A lower bound from overlapping impurity models for a 13-site piece of the square lattice in the Hubbard model

The sites, with one orbital each, lie on a square grid:

 1   2
 3   4   5   6
     7       8   9
    10  11  12  13

The 15 nearest-neighbour bonds are 1–2, 3–4–5–6, 8–9, 10–11–12–13, 1–3, 2–4, 4–7, 6–8, 7–10, 8–12 and 9–13. The Hamiltonian is H = −t Σ hᵢⱼ + U Σ nᵢ↑nᵢ↓, where hᵢⱼ = Σσ (c†ᵢσ cⱼσ + h.c.) hops along a bond. Here t = 1 and U = 2, so energies are in units of t.

We bound E₀, the lowest energy of this finite lattice model with 12 electrons, by writing H as small impurity models plus free electrons.

Bounds are rounded outwards (lower ones down, upper ones up). Gaps and their percentages come from the printed numbers.

The one-electron levels are ±2.439, ±2.222, ±1.487, ±1.220, ±0.596, ±0.241 and 0, so 12 free electrons close a shell below a gap of 0.241. The best determinant found, which breaks spin symmetry with |n↑ − n↓| up to 0.63, gives −11.017 and a matrix-product state of bond dimension 320 gives E₀ ≤ −11.766. The difference, 0.749, serves as the correlation energy.

Let P be the spin-summed density matrix of free electrons at a temperature τ. For τ = 0.5, the best of seven tried for single sites, the chemical potential is −0.18 and the occupations, each rounded from its full value, are 1.98, 1.97, 1.86, 1.78, 1.39, 1.06, 0.82, 0.60, 0.35, 0.11, 0.07, 0.02 and 0.01. In P, site i is tied to just one other orbital, its bath fᵢ ∝ Σ Pᵢⱼcⱼ over j ≠ i. Since 2n↑n↓ = (n − 1)² + (n − 1), we take from H, for each site, the two-orbital piece (nᵢ − 1)² − vΣσ(c†ᵢσfᵢσ + h.c.) + a(nᵢ − 1) + b(Σσ f†ᵢσfᵢσ − 1), with fᵢ normalized. What remains has no interaction, and the lowest energies of all the parts add up to a lower bound, although the fᵢ overlap. A piece's lowest energy is taken over all electron numbers. Below, fᵢ is row i of 100P, rounded and without its smallest entries, for the first of the equivalent sites; v, a and b are tuned; and the slack is the piece's mean in the symmetry-averaged trial state less its bound.

sites | fᵢ ∝ | v | a | b | energy ≥ | slack
1 | 52c₂ + 52c₃ − 14c₅ − 14c₇ + 5c₄ + 3c₁₁ | 0.42 | 0.48 | 0.25 | −0.4864 | 0.086
2, 3 | 52c₁ + 38c₄ + 8c₃ − 6c₆ − 6c₁₀ | 0.23 | 0.51 | 0.11 | −0.1987 | 0.163
4 | 47c₇ + 46c₅ + 38c₂ + 38c₃ − 6c₈ − 6c₁₁ + 5c₁ + 4c₁₃ + 3c₆ + 3c₁₀ | 0.48 | 0.38 | 0.19 | −0.5886 | 0.113
5 | 58c₆ + 46c₄ − 14c₁ − 8c₉ − 6c₁₀ + 4c₈ − 4c₁₂ + 3c₇ | 0.4 | 0.5 | 0.28 | −0.4514 | 0.091
6 | 58c₅ + 52c₈ − 15c₁₃ − 6c₂ − 6c₃ − 6c₇ − 4c₁₁ + 3c₄ | 0.54 | 0.44 | 0.26 | −0.6957 | 0.068
7 | 57c₁₀ + 47c₄ − 14c₁ − 8c₁₂ − 6c₆ + 5c₉ + 4c₁₁ + 3c₅ | 0.39 | 0.43 | 0.18 | −0.4367 | 0.094
8 | 52c₆ + 44c₉ + 37c₁₂ − 6c₄ + 6c₁₃ + 4c₅ − 4c₁₀ | 0.38 | 0.53 | 0.26 | −0.4220 | 0.129
9 | 53c₁₃ + 44c₈ − 15c₁₁ − 8c₅ + 6c₁₂ + 5c₇ | 0.39 | 0.36 | 0.17 | −0.4324 | 0.105
10 | 57c₇ + 56c₁₁ − 7c₁₃ − 6c₂ − 6c₃ − 6c₅ − 4c₈ + 4c₁₂ + 3c₄ | 0.46 | 0.53 | 0.34 | −0.5533 | 0.080
11 | 56c₁₀ + 53c₁₂ − 15c₉ − 6c₄ − 4c₆ + 4c₇ + 3c₁ | 0.45 | 0.43 | 0.24 | −0.5357 | 0.083
12 | 53c₁₁ + 44c₁₃ + 37c₈ − 8c₇ + 6c₉ − 4c₅ + 4c₁₀ | 0.39 | 0.52 | 0.27 | −0.4367 | 0.124
13 | 53c₉ + 44c₁₂ − 15c₆ − 7c₁₀ + 6c₈ + 4c₄ | 0.38 | 0.39 | 0.2 | −0.4156 | 0.113

The 13 pieces add up to at least −5.8519. H's one-body matrix less theirs has eigenvalues e = −2.223, −2.042, −1.302, −1.065, −0.574, −0.572, −0.570, −0.568, −0.557, −0.434, −0.265, 0.493 and 0.809, and the remainder is Σ e(n − 1) over those orbitals, plus (U/2)(12 − 13) = −1. With 12 electrons Σ e(n − 1) is at least −6.687, so E₀ ≥ −1 − 6.687 − 5.8519 = −13.5389. The 13 pieces' slacks add up to 1.412, which is 80% of the 1.7729 between this and the upper bound. The pieces take so much hopping that the gap at the Fermi level shrinks from 0.241 to almost nothing in the remainder.

With P unrounded, τ sets how far the baths reach. A piece can also be a bond with its baths (orthogonalized to it and each other), any one-body terms and tuned shares of U. Each bound is found and verified in about 0.3 s for sites and 1.3 s for bonds, and gaps are shares of the correlation energy.

τ | neighbours' share of Σ Pᵢⱼ², i ≠ j | E₀ ≥ from 13 sites | gap | E₀ ≥ from 15 bonds | gap
0.1 | 83% | −13.940 | 290% | −12.902 | 152%
0.2 | 88% | −13.697 | 258% | −12.811 | 140%
0.3 | 91% | −13.559 | 239% | −12.718 | 127%
0.5 | 96% | −13.549 | 238% | −12.603 | 112%
0.7 | 98% | −13.626 | 248% | −12.561 | 106%
1 | 99% | −13.767 | 267% | −12.568 | 107%
2 | 99.9% | −13.921 | 288% | −12.630 | 115%

Without baths, the bounds and gaps are −16.412 (620%) for sites, −15.120 (448%) for bonds, −13.948 (291%) for triples and −12.909 (153%) for connected sets of four. At best, −12.561 ≤ E₀ ≤ −11.766. At other U, the best of those temperatures give:

U | best determinant | E₀ ≤ | τ | E₀ ≥ from sites | gap | τ | E₀ ≥ from bonds | gap
1 | −13.562 | −13.755 | 0.2 | −14.651 | 464% | 0.1 | −14.192 | 226%
4 | −7.497 | −8.947 | 1 | −11.812 | 198% | 1 | −10.151 | 83%
8 | −4.751 | −6.209 | 2 | −9.800 | 246% | 2 | −7.930 | 118%